Bounds on the spread of a π₃ hole in thymine

Thymine, C₅H₆N₂O₂, has the SMILES Cc1c[nH]c(=O)[nH]c1=O, whose order numbers its heavy atoms. Its heavy atoms are held planar, with these (x, y, z) in Å and their images under x → −x: C1 (0, 0.24, −2.24), C2 (0, 0.12, −0.74), C3 (0, 1.18, 0.10), N4 (0, 1.04, 1.47), C5 (0, −0.18, 2.13), O6 (0, −0.29, 3.35), N7 (0, −1.25, 1.25), C8 (0, −1.23, −0.16), O9 (0, −2.27, −0.79), H on C1 (0.88, −0.26, −2.67), H on C1 (0, 1.28, −2.55). The other hydrogens lie on the outer bisectors, with C–H = 1.09 Å and N–H = 1.01 Å. π means odd in x. Ĥ is the Coulomb Hamiltonian of 8 of its 12 valence π electrons (58 electrons in all are frozen) in 8 orbitals: π₃² π₄² π₅² π₆² of Hartree–Fock (RHF) in 6-31G, and the 4 virtual π combinations closest to the STO-3G space. Its rounded integrals define a finite-basis problem, not the continuum one. Energies are in eV, with totals counted from E(RHF) = −451.301 Eh. The Fock levels are π₃ −15.33 (22% on O9), π₄ −13.92 (25% on N4), π₅ −11.67 (46% on N7), π₆ −9.56 (37% on C2), π₇ 4.46 (37% on C3), π₈ 5.94 (47% on C5), π₉ 9.78 (25% on C8) and π₁₀ 18.00 (49% on H). Percentages are uncertified weights of orbitals on atoms (all H together) and, below, of vectors in excitations i → a of the RHF determinant (only the largest are listed).

ψ is the lowest of 1764 ¹A′ states (in Cs). An electron is suddenly removed from π₃. Bound the probability F(t) that the ion is left less than t above ψ, from k Lanczos steps on the normalized hole state. Their diagonal and off-diagonal elements a_k and b_k are fixed by its first 2k energy moments (ψ comes from an untimed, verified diagonalization). Bounds are rounded outwards. Widths are taken from the printed bounds; other table entries, intermediate steps and diagnostics use unrounded values.

The π₃ spin orbital has occupation 0.9925, and its hole spreads over 2352 ²A″ states with mean a₁ = 15.532, against Koopmans' 15.33. The variance, b₁² = 3.179², is 16% π₅² → π₇, 12% π₄ π₆ → π₇ and 10% π₃ π₅ → π₈. By Cantelli, F(12) ≤ 3.179²/(3.179² + 3.532²) ≈ 0.448 and F(24) ≥ 8.468²/(3.179² + 8.468²) ≈ 0.876.

With a₂ = 23.630 and b₂ = 5.114, the orthonormal polynomials at t = 18 are p₁ = 2.468/3.179 = 0.7763 and p₂ = (−5.630×0.7763 − 3.179)/5.114 = −1.4763. So a line at 18 can hold at most 1/(1 + 0.7763² + 1.4763²) ≈ 0.265. It does so when the Lanczos matrix is extended to 3×3 with the diagonal element 18 − 5.114×0.7763/(−1.4763) ≈ 20.7, which gives the rounded weights 0.6938 at 13.8, 0.2644 at 18 and 0.0418 at 28. By the Chebyshev–Markov–Stieltjes inequalities, its weight below t, without and with that line, encloses the true one: F(18) is in [0.693, 0.959]. No gap is needed.

The chain goes on with (a, b) = (32.9, 12.8), (49.3, 22.1), …, and 32 steps take 110 ms. The table bounds F(t), and its last row the most that any cell of a fine partition of the energy axis can hold:
t | k = 1 | k = 2 | k = 4 | k = 8 | k = 16 | k = 32
12 | [0, 0.448] | [0, 0.171] | [0, 0.042] | [0, 0.007] | [0, 0.004] | [0, 0.001]
14 | [0, 0.812] | [0, 0.762] | [0, 0.712] | [0, 0.679] | [0, 0.644] | [0.011, 0.215]
15 | [0, 0.973] | [0.055, 0.931] | [0.338, 0.882] | [0.567, 0.843] | [0.644, 0.823] | [0.767, 0.783]
16 | [0.021, 1] | [0.364, 0.943] | [0.643, 0.893] | [0.713, 0.866] | [0.739, 0.850] | [0.774, 0.797]
17 | [0.175, 1] | [0.580, 0.951] | [0.737, 0.905] | [0.757, 0.891] | [0.776, 0.874] | [0.793, 0.863]
18 | [0.375, 1] | [0.693, 0.959] | [0.777, 0.920] | [0.785, 0.912] | [0.805, 0.894] | [0.844, 0.870]
20 | [0.663, 1] | [0.796, 0.976] | [0.815, 0.960] | [0.835, 0.944] | [0.849, 0.933] | [0.862, 0.919]
24 | [0.876, 1] | [0.879, 1] | [0.898, 0.998] | [0.909, 0.994] | [0.923, 0.987] | [0.933, 0.979]
any one line | ≤ 1 | ≤ 0.92 | ≤ 0.87 | ≤ 0.81 | ≤ 0.78 | ≤ 0.77

Diagonalization (uncertified) finds the main lines 0.76 at 14.13 (72% π₃ hole), 0.063 at 16.76 (55% π₅ π₆ → π₇), 0.018 at 20.01 (17% π₆² → π₈) and 0.014 at 20.34 (28% π₅ π₆ → π₈). The widest interval left, at t = 14, is 0.13 eV from the line at 14.13. By k = 32, at least 23% of the π₃ hole is provably outside its strongest line.

For each hole, the same bounds on F at a window's two ends bound the weight in it:
hole | occupation | a₁ | b₁ | k | heaviest Ritz line | window | weight in it
π₃ | 0.992 | 15.53 | 3.18 | 32 | 0.763 at 14.14 | 12 to 16 | [0.774, 0.797]
π₄ | 0.990 | 14.07 | 3.26 | 32 | 0.843 at 12.91 | 11 to 15 | [0.848, 0.862]
π₅ | 0.985 | 12.03 | 3.87 | 32 | 0.895 at 10.81 | 9 to 13 | [0.894, 0.897]
π₆ | 0.974 | 9.98 | 2.94 | 32 | 0.942 at 9.33 | 7 to 11 | [0.942, 0.943]